Ground-state bootstrap of a soft mode with three components

On the whole of ℝ³, with ħ = 1, H = ½(p_x² + p_y² + p_z²) + V and
  V = −0.5(x² + y² + z²) + (x² + y² + z²)² + (x²y² + x²z² + y²z²) − 2(xy + yz + xz).
Bound the ground energy E₀ on both sides.

Bounds, including derived ones, are rounded outwards (lower ones down, upper ones up). Widths and growth factors come from the printed numbers, and keep two significant digits.

Expanded, V = x⁴ + 3x²y² + 3x²z² + y⁴ + 3y²z² + z⁴ − 0.5x² − 2xy − 2xz − 0.5y² − 2yz − 0.5z². The ground state is invariant under (x, y, z) → (−x, −y, −z), (y, z) → (z, y) and (x, y) → (y, x). The partial derivatives of V are
  V_x = 4x³ + 6xy² + 6xz² − x − 2y − 2z
  V_y = 6x²y + 4y³ + 6yz² − 2x − y − 2z
  V_z = 6x²z + 6y²z + 4z³ − 2x − 2y − z
Stationarity, ⟨[H, O]⟩ = 0, gives
  O = xp_x: ⟨p_x²⟩ = 4⟨x⁴⟩ + 6⟨x²y²⟩ + 6⟨x²z²⟩ − ⟨x²⟩ − 2⟨xy⟩ − 2⟨xz⟩
So E₀ = ⟨ε⟩, with ε = 3x⁴ + 9x²y² + 9x²z² + 3y⁴ + 9y²z² + 3z⁴ − x² − 4xy − 4xz − y² − 4yz − z².

Every state has ⟨O†O⟩ ≥ 0, and the ground state also has ⟨O†[H, O]⟩ ≥ 0, as O cannot lower its energy. For O = ∂_x + W, with a polynomial W, these are ⟨P⟩ ≥ 0 and ⟨N⟩ ≥ 0, where
  P = xV_x + W² − W_x, N = ½V_xx − 2WV_x + 0.5|∇W|², and likewise in the other variables.

From below:
  O = ∂_x + 1.8x − 0.5y − 0.5z: P₁ = 4x⁴ + 6x²y² + 6x²z² + 2.24x² − 3.8xy − 3.8xz + 0.25y² + 0.5yz + 0.25z² − 1.8
  O = ∂_y − 0.5x + 1.8y − 0.5z: P₂ = 6x²y² + 4y⁴ + 6y²z² + 0.25x² − 3.8xy + 0.5xz + 2.24y² − 3.8yz + 0.25z² − 1.8
  O = ∂_z − 0.5x − 0.5y + 1.8z: P₃ = 6x²z² + 6y²z² + 4z⁴ + 0.25x² + 0.5xy − 3.8xz + 0.25y² − 3.8yz + 2.24z² − 1.8
  ε − 0.5P₁ − 0.5P₂ − 0.5P₃ = x⁴ + 3x²y² + 3x²z² + y⁴ + 3y²z² + z⁴ − 2.37x² − 0.45xy − 0.45xz − 2.37y² − 0.45yz − 2.37z² + 2.7
This equals 1.13 + vᵀGv, where the positive pivots of G's Gaussian elimination show that it is a sum of squares:
  v = (z², yz, y², xz, xy, x², 1), G = [1, 0, 0.93, 0, 0.28, 0.93, −1.185; 0, 1.14, 0, −0.28, −0.28, 0.28, −0.225; 0.93, 0, 1, 0.28, 0, 0.93, −1.185; 0, −0.28, 0.28, 1.14, −0.28, 0, −0.225; 0.28, −0.28, 0, −0.28, 1.14, 0, −0.225; 0.93, 0.28, 0.93, 0, 0, 1, −1.185; −1.185, −0.225, −1.185, −0.225, −0.225, −1.185, 1.57], pivots ≈ 1.0, 1.1, 0.14, 0.49, 0.42, 0.022, 0.033
Hence E₀ ≥ 1.13.

From above:
  O = ∂_x + 3x − 0.2y − 0.2z: N₄ = −24x⁴ + 1.6x³y + 1.6x³z − 36x²y² − 36x²z² + 2.4xy³ + 2.4xy²z + 2.4xyz² + 2.4xz³ + 12x² + 11.6xy + 11.6xz + 2.2y² − 1.6yz + 2.2z² + 4.04
  O = ∂_y − 0.2x + 3y − 0.2z: N₅ = 2.4x³y − 36x²y² + 2.4x²yz + 1.6xy³ + 2.4xyz² − 24y⁴ + 1.6y³z − 36y²z² + 2.4yz³ + 2.2x² + 11.6xy − 1.6xz + 12y² + 11.6yz + 2.2z² + 4.04
  O = ∂_z − 0.2x − 0.2y + 3z: N₆ = 2.4x³z + 2.4x²yz − 36x²z² + 2.4xy²z + 1.6xz³ + 2.4y³z − 36y²z² + 1.6yz³ − 24z⁴ + 2.2x² − 1.6xy + 11.6xz + 2.2y² + 11.6yz + 12z² + 4.04
  −ε − 0.15N₄ − 0.15N₅ − 0.15N₆ = 0.6x⁴ − 0.6x³y − 0.6x³z + 1.8x²y² − 0.72x²yz + 1.8x²z² − 0.6xy³ − 0.72xy²z − 0.72xyz² − 0.6xz³ + 0.6y⁴ − 0.6y³z + 1.8y²z² − 0.6yz³ + 0.6z⁴ − 1.46x² + 0.76xy + 0.76xz − 1.46y² + 0.76yz − 1.46z² − 1.818
This equals −2.74 + vᵀGv:
  v = (z², yz, y², xz, xy, x², 1), G = [0.6, −0.3, 0.59, −0.3, −0.33, 0.59, −0.73; −0.3, 0.62, −0.3, −0.03, −0.03, −0.33, 0.38; 0.59, −0.3, 0.6, −0.33, −0.3, 0.59, −0.73; −0.3, −0.03, −0.33, 0.62, −0.03, −0.3, 0.38; −0.33, −0.03, −0.3, −0.03, 0.62, −0.3, 0.38; 0.59, −0.33, 0.59, −0.3, −0.3, 0.6, −0.73; −0.73, 0.38, −0.73, 0.38, 0.38, −0.73, 0.922], pivots ≈ 0.60, 0.47, 0.020, 0.33, 0.18, 0.013, 0.024
Hence E₀ ≤ 2.74.

Give weight 1 to x, y and z and weight 2 to each momentum. Both conditions, for all O up to a total weight, and stationarity, for products of two such O, form a semidefinite program in the moments. Its least and greatest ⟨H⟩ bound E₀, and its duals are checked exactly. The width between the bounds is relative to the zero-point energy, E₀ − min V ≈ 3.18.

constraints | free moments | lower | upper | width | seconds
⟨V⟩ with position moments only | 6 | −1.1719 | none | — | 0.02
weight 2, without ⟨O†[H, O]⟩ ≥ 0 | 6 | 1.17 | none | — | 0.02
weight 2 (13 operators) | 6 | 1.17 | 2.67 | 0.47 | 0.04
weight 3 (32 operators) | 15 | 1.994 | 2.215 | 0.069 | 0.2
weight 4 (71 operators) | 29 | 2.01226 | 2.025 | 0.0040 | 0.6
weight 5 (140 operators) | 54 | 2.0124491 | 2.012519 | 2.2×10⁻⁵ | 3
weight 6 (259 operators) | 92 | 2.01245032 | 2.01245070 | 1.2×10⁻⁷ | 26

Trial states give E₀ ≤ 2.22 (Hartree product) and E₀ ≤ 2.01245035 (24 oscillator states a variable). The bootstrap's upper bound passes the first at weight 3.

With constraints left out at weight 4, each bound's distance from the opposite end of the best interval, [2.01245032, 2.01245035], grows by the factor in brackets:

restriction | lower | upper
momenta appear in no product | 1.980 (×170) | 2.60 (×47)
no O above weight 2 mixes variables | 1.67 (×1800) | 2.43 (×33)
no O above weight 2 mixes three variables | 2.01219 (×1.4) | 2.030 (×1.4)
⟨O†[H, O]⟩ ≥ 0 only to weight 3, stationarity kept | 1.994 (×97) | 2.22 (×17)
⟨O†O⟩ only to weight 3 | 1.996 (×86) | 2.13 (×9.4)

The same constraints bound other means. The further columns are uncertified.

mean of | certified at weight 4 | a loose optimum at weight 2, without ⟨O†[H, O]⟩ ≥ 0 | Hartree product state
x² | [0.2683, 0.2714] | 0.39 | 0.24
xy | [0.0676, 0.0712] | 0.17 | 0 within 10⁻⁴
x⁴ | [0.1962, 0.1998] | 0.38 | 0.16
p_x² | [1.0755, 1.0838] | 0.88 | 1.06

The covariance of x and y is in [0.0676, 0.0712], so they are correlated. O = x + 0.86y + 0.86z − 0.07x³ − 0.12x²y − 0.12x²z − 0.19xy² − 0.19xz² has zero mean, ⟨O[H, O]⟩ ≤ 1.0008 and ⟨O²⟩ ≥ 0.8235, so E₁ − E₀ ≤ 1.216 (diagonalization gives 1.167). The variance of x is at least 0.268, so the dipole sum rule makes its polarizability at least 4 × 0.268² ≥ 0.287.